Closed-walk bounds for the Γ-matrix Kitaev model on a bond-depleted square lattice, K = (3, 1, 3)

Spins 3/2, each with five anticommuting Hermitian matrices Γ that square to 1, sit on an infinite square lattice with 1/9 of its bonds removed. Its 2D cell has nine sites (A1 to A4, B, C1 to C4), and A3(1,0) is A3 shifted by (1,0) cells. Each cell's 16 bonds form three symmetry classes:
class 1, K₁ = 3: A1–A2, A1–A3(1,0), A2–A4(1,0), A3–A4 (making squares)
class 2, K₂ = 1: A1–C1, A1–C2, A2–C2(0,1), A2–C3, A3–C1, A3–C4, A4–C3, A4–C4(0,1) (making octagons)
class 3, K₃ = 3: B–C1, B–C2, B–C3(0,−1), B–C4 (making four-arm stars)
A site uses a different Γ for each of its bonds in H = Σ K ΓᵢΓⱼ. Bound the ground-state energy per site, e, without assuming a flux sector.

Bounds are rounded outwards (lower ones down, upper ones up), and any percentage after “over” down. Gaps come from the printed bounds.

Kitaev's mapping turns H into free Majorana fermions with conserved bond signs uᵢⱼ = −uⱼᵢ = ±1. For the best signs, e = −⟨|ε|⟩/2, averaged over the eigenvalues ε of Mᵢⱼ = iKuᵢⱼ. Row sums show |ε| ≤ 12. The moments μₙ = ⟨εⁿ⟩ count closed walks, and odd loops cancel against their reverses. Let w₁, w₂, w₃, w₄ be the mean product of iu around these loops, from −1 (π flux) to 1:
w₁: A1–A2–A4(1,0)–A3(1,0), one square a cell
w₂: A1–C1–B–C2, four squares a cell
w₃: A1–C1–A3–C4–B–C2, four hexagons a cell
w₄: A1–A2–C3–A4–A3–C1, two hexagons a cell
With ΣK² = 20 at A1, 36 at B and 11 at C1,
  μ₂ = 160/9
  μ₄ = 1816/3 + 72w₁ + 32w₂
  μ₆ = 203200/9 + 4752w₁ + 2784w₂ + 48w₃ + 24w₄
  μ₈ = 7974416/9 + 242784w₁ + 181824w₂ + 6144w₃ + 2560w₄ + (119824/9)v
where −1 ≤ v ≤ 1 averages the 27 further loops a cell that 8 steps can trace.

Cauchy–Schwarz gives e ≥ −√μ₂/2 ≥ −2.1082. An even polynomial that touches t = |ε| from above at 2 and 6 uses more:
  10944 + 3760t² − 92t⁴ + t⁶ − 12288t = (t − 2)²(t − 6)²(76 + 16t + t²) ≥ 0.
Averaging gives 12288⟨|ε|⟩ ≤ 402080/9 − 1872w₁ − 160w₂ + 48w₃ + 24w₄, which is at most 421016/9, at w₁ = −1, w₂ = −1, w₃ = 1 and w₄ = 1. So e ≥ −52627/27648 > −1.9035.

For a trial sector, take u = 1 along each bond as listed, but −1 on A1–A3(1,0), A1–C2, B–C4, A3(0,1)–A4(0,1), A2(0,1)–C3(0,1), B(0,1)–C1(0,1) and B(0,1)–C3, repeated by (1,0) and (0,2). Then w₁ = −1, w₂ = −1, w₃ = 1 and w₄ = 1, and this sector has μ₄ = 1504/3 and μ₆ = 136024/9. Hölder's inequality gives e ≤ −√(μ₂³/μ₄)/2 ≤ −1.6738, and polynomials under |ε| of degree 8, 12 and 60 give −1.7216, −1.7359 and −1.7846. An uncertified band sum is −1.7849.

Any even polynomial above |ε| on [0, 12] bounds e from below once every loop is given its worst flux. A linear program picks one of each degree, and Sturm's theorem checks it. The last two columns describe the uncertified optimum, and like the gap they use the loop relations.
degree | loop types | e ≥ | with loop relations | relative gap to −1.7846 | touches at t | w₁, w₂, w₃, w₄
2 | 0 | −2.1082 | −2.1082 | 18% | 4.2 | –
4 | 2 | −2.0651 | −2.0651 | 16% | 4.0, 12.0 | −1, −1
6 | 4 | −1.8956 | −1.8956 | 6.2% | 2.1, 5.8 | −1, −0.28, 1, 1
8 | 11 | −1.8905 | −1.8838 | 5.6% | 1.9, 5.7, 12.0 | −1, −0.30, 1, 1
10 | 25 | −1.8312 | −1.8009 | 0.91% | 0.7, 4.8, 6.2 | −0.91, −0.91, 1, 1
12 | 77 | −1.8257 | −1.7967 | 0.68% | 0.7, 4.7, 6.1, 12.0 | −0.95, −0.89, 1, 1
14 | 244 | −1.8196 | −1.7905 | 0.33% | 0.5, 4.6, 5.7, 6.1 | −0.99, −0.99, 0.99, 0.99
The 12964 loop relations at degree 14 are among the linear inequalities that follow when two loops' signs fix that of a third.

The best lower bound is the table's entry for degree 14 with loop relations, from a separate polynomial that isn't printed. So −1.7905 ≤ e ≤ −1.7846. At degree 14 with the loop relations, w₁ ≥ −0.67 would force e ≥ −1.7842, so over 83% of those squares have π flux; and w₂ ≥ −0.69 would force e ≥ −1.7845, so over 84% of those squares have π flux; and w₃ ≤ 0.43 would force e ≥ −1.7844, so over 71% of those hexagons have zero flux. Only w₁, w₂ and w₃ were tested in this way.